Order of two Bloch levels at k = (1/2, 1/2, 0) in a body-centred tetragonal lattice with space group I4/mcm

A particle in the infinite continuum has H = −∇² + V, with

V = −2 C₁
C₁ = sin 2x sin y cos z − sin x sin 2y cos z

The coordinates are the phases bᵢ·r of the conventional cell's reciprocal basis, so ∇² = ∂x² + ∂y² + 0.75∂z², with energies in units of ħ²b₁²/2m. Reciprocal vectors G = (h, j, l) have integer entries with h + j + l even, and |G|² = h² + j² + 0.75l².

At Bloch vector k = (1/2, 1/2, 0), sector A is even under (x, y, z) → (−y, −x, z + π), (y, x, z + π) and (x, y, −z). Sector B is even under (y, x, z + π), and odd under (−y, −x, z + π) and (−y, −x, −z + π). Bound their lowest levels, E_A and E_B, and Δ = E_B − E_A.

Bounds are rounded outwards (lower ones down, upper ones up). Percentages and bounds on Δ come from the printed numbers.

Term by term V ≥ −(2×2) = −4, and subdividing the cell proves V ≥ v = −3.08.

Sector A has symmetrized waves of kinetic energy 0.5, 2.5, 3.25, …, of which 17 are needed.

function | kinetic energy t | mean square
f₁ = cos(x/2 + y/2) | 0.5 | 1/2
f₂ = cos(3x/2 − y/2) + cos(x/2 − 3y/2) | 2.5 | 1
f₃ = cos(3x/2 + y/2) cos z − cos(x/2 + 3y/2) cos z | 3.25 | 1/2
f₄ = cos(x/2 + y/2) cos 2z | 3.5 | 1/4
f₅ = cos(3x/2 − y/2) cos 2z + cos(x/2 − 3y/2) cos 2z | 5.5 | 1/2
f₆ = cos(5x/2 + y/2) + cos(x/2 + 5y/2) | 6.5 | 1
f₇ = cos(5x/2 − y/2) cos z − cos(x/2 − 5y/2) cos z | 7.25 | 1/2
f₈ = cos(5x/2 − 3y/2) + cos(3x/2 − 5y/2) | 8.5 | 1
f₉ = cos(5x/2 + 3y/2) cos z − cos(3x/2 + 5y/2) cos z | 9.25 | 1/2
f₁₀ = cos(5x/2 + y/2) cos 2z + cos(x/2 + 5y/2) cos 2z | 9.5 | 1/2
f₁₁ = cos(5x/2 − 3y/2) cos 2z + cos(3x/2 − 5y/2) cos 2z | 11.5 | 1/2
f₁₂ = cos(7x/2 − y/2) + cos(x/2 − 7y/2) | 12.5 | 1
f₁₃ = cos(5x/2 + 5y/2) | 12.5 | 1/2
f₁₄ = cos(7x/2 + 3y/2) + cos(3x/2 + 7y/2) | 14.5 | 1
f₁₅ = cos(7x/2 − y/2) cos 2z + cos(x/2 − 7y/2) cos 2z | 15.5 | 1/2
f₁₆ = cos(5x/2 + 5y/2) cos 2z | 15.5 | 1/4
f₁₇ = cos(7x/2 + 3y/2) cos 2z + cos(3x/2 + 7y/2) cos 2z | 17.5 | 1/2

C₁f₁ = −(1/4) f₃ + (1/4) f₇ − (1/4) f₉
Vf₁ = 0.5 f₃ − 0.5 f₇ + 0.5 f₉
C₁f₃ = −(1/4) f₁ + (1/4) f₂ − (1/4) f₄ + (1/4) f₅ − (1/8) f₆ − (1/8) f₈ − (1/8) f₁₀ − (1/8) f₁₁ + (1/8) f₁₂ + (1/4) f₁₃ − (1/8) f₁₄ + (1/8) f₁₅ + (1/4) f₁₆ − (1/8) f₁₇
Vf₃ = 0.5 f₁ − 0.5 f₂ + 0.5 f₄ − 0.5 f₅ + 0.25 f₆ + 0.25 f₈ + 0.25 f₁₀ + 0.25 f₁₁ − 0.25 f₁₂ − 0.5 f₁₃ + 0.25 f₁₄ − 0.25 f₁₅ − 0.5 f₁₆ + 0.25 f₁₇

So f₁ has energy θ = 0.5, and squared couplings (after normalization) w₃ = 0.5² = 0.25, w₇ = 0.5² = 0.25 and w₉ = 0.5² = 0.25. Orthogonal to f₁ and f₃, H ≥ t + v ≥ 2.5 − 3.08 = −0.58. So E = −0.73 is a lower bound if the Schur complement of H − E on f₁ and f₃ is nonnegative. Each other function lowers that by at most the product of its couplings over t + v − E, which leaves 1/2 × [[a, b], [b, c]], with
a = 1.23 − 0.25/4.9 − 0.25/6.9 ≥ 1.142
c = 3.98 − 0.5/0.15 − 0.125/1.15 − 0.25/3.15 − 0.125/4.15 − 0.125/6.15 − 0.0625/7.15 − 0.0625/9.15 − 0.375/10.15 − 0.125/12.15 − 0.1875/13.15 − 0.0625/15.15 ≥ 0.326
b = 0.5
As a > 0 and ac ≥ b², E_A ≥ −0.73. From above, f₁ + u f₃ has energy (0.5 + u + 3.25 u²)/(1 + u²), and u = −0.18 gives E_A ≤ 0.42.

Sector B starts at t = 0.5, 1.25, 2.5, …, of which twelve are needed.

function | t | mean square
g₁ = sin(x/2 + y/2) | 0.5 | 1/2
g₂ = sin(3x/2 + y/2) cos z − sin(x/2 + 3y/2) cos z | 3.25 | 1/2
g₃ = sin(x/2 + y/2) cos 2z | 3.5 | 1/4
g₄ = sin(3x/2 − 3y/2) cos z | 5.25 | 1/4
g₅ = sin(5x/2 + y/2) + sin(x/2 + 5y/2) | 6.5 | 1
g₆ = sin(5x/2 − y/2) cos z + sin(x/2 − 5y/2) cos z | 7.25 | 1/2
g₇ = sin(5x/2 + 3y/2) cos z − sin(3x/2 + 5y/2) cos z | 9.25 | 1/2
g₈ = sin(5x/2 + y/2) cos 2z + sin(x/2 + 5y/2) cos 2z | 9.5 | 1/2
g₉ = sin(7x/2 − y/2) − sin(x/2 − 7y/2) | 12.5 | 1
g₁₀ = sin(7x/2 − y/2) cos 2z − sin(x/2 − 7y/2) cos 2z | 15.5 | 1/2
g₁₁ = sin(7x/2 − 5y/2) − sin(5x/2 − 7y/2) | 18.5 | 1
g₁₂ = sin(7x/2 − 5y/2) cos 2z − sin(5x/2 − 7y/2) cos 2z | 21.5 | 1/2

C₁g₁ = (1/4) g₂ − (1/2) g₄ + (1/4) g₆ − (1/4) g₇
Vg₁ = −0.5 g₂ + g₄ − 0.5 g₆ + 0.5 g₇
C₁g₄ = −(1/4) g₁ − (1/4) g₃ + (1/8) g₅ + (1/8) g₈ − (1/8) g₉ − (1/8) g₁₀ + (1/8) g₁₁ + (1/8) g₁₂
Vg₄ = 0.5 g₁ + 0.5 g₃ − 0.25 g₅ − 0.25 g₈ + 0.25 g₉ + 0.25 g₁₀ − 0.25 g₁₁ − 0.25 g₁₂

Here θ = 0.5, and w₂ = 0.5² = 0.25, w₄ = 1²/2 = 0.5, w₆ = 0.5² = 0.25 and w₇ = 0.5² = 0.25. Keeping g₁ and g₄, with E = −1.84 below 1.25 − 3.08:
a = 2.34 − 0.25/2.01 − 0.25/6.01 − 0.25/8.01 ≥ 2.142
c = 3.545 − 0.125/2.26 − 0.125/5.26 − 0.0625/8.26 − 0.125/11.26 − 0.0625/14.26 − 0.125/17.26 − 0.0625/20.26 ≥ 3.432
b = 0.5
As a > 0 and ac ≥ b², E_B ≥ −1.84. From above, g₁ + u g₄ has energy (0.5 + u + 2.625 u²)/(1 + 0.5 u²), and u = −0.21 gives E_B ≤ 0.40.

So far −2.26 ≤ Δ ≤ 1.13, which leaves the order open. Now let P project on a sector's n functions of least kinetic energy, listed above or not. Ritz's upper bound ignores the rest. Schur's lower bound keeps the couplings to them, but lowers V to −3.08 among them. Aronszajn's lowers W = V + 3.08 ≥ 0 to WP(PWP)⁻¹PW, and also bounds the second level, which Temple's inequality needs.

sector | n | Ritz (upper) | Schur | Aronszajn | Temple | (upper − best lower)/splitting | time
A | 1 | 0.50 | −0.59 | −0.59 | no bound | 1214% | 4 ms
A | 3 | 0.41 | 0.24 | 0.26 | −14.40 | 167% | 4 ms
A | 7 | 0.41 | 0.27 | 0.28 | 0.02 | 145% | 4 ms
A | 17 | 0.3247 | 0.3213 | 0.3215 | 0.2996 | 3.6% | 5 ms
A | 38 | 0.32215 | 0.32194 | 0.32195 | 0.31953 | 0.22% | 8 ms
A | 84 | 0.32197269 | 0.32197222 | 0.32197223 | 0.32196127 | 0.00051% | 18 ms
B | 1 | 0.50 | −1.84 | −1.84 | no bound | 2606% | 4 ms
B | 3 | 0.50 | −0.32 | −0.23 | no bound | 813% | 4 ms
B | 7 | 0.31 | 0.18 | 0.19 | −1.28 | 134% | 4 ms
B | 16 | 0.2376 | 0.2307 | 0.2310 | 0.0986 | 7.4% | 5 ms
B | 38 | 0.23275 | 0.23209 | 0.23211 | 0.20969 | 0.71% | 8 ms
B | 85 | 0.2321812 | 0.2321795 | 0.2321795 | 0.2320701 | 0.0019% | 18 ms

Hence −0.08979319 ≤ Δ ≤ −0.08979103, and B is lower. Among all the levels at this k (uncertified), E_A is band 2 and E_B is band 1.

First-order perturbation theory gives Δ = 0, missing the splitting. Second order gives 0.5 − 0.25/2.75 − 0.25/6.75 − 0.25/8.75 ≈ 0.3435 for A, which is provably too high, by about 24% of |Δ|. For B it gives 0.5 − 0.25/2.75 − 0.5/4.75 − 0.25/6.75 − 0.25/8.75 ≈ 0.2382, which is provably too high, by about 6.7% of |Δ|.

Against E_A ≈ 0.3220, at n = 7 the Ritz value, 0.4001, is 0.0781 too high and the Schur bound, 0.2717, is 0.0503 too low. The omitted part of the state has mean kinetic energy 8.2 and mean potential −0.3 (uncertified), where the bound assumes −3.08. Giving every omitted function the least of their kinetic energies, 7.25, makes the Schur bound 0.2393, which multiplies its error by 1.6. Using the floor −4 instead makes the Schur bound 0.2383, which multiplies its error by 1.7.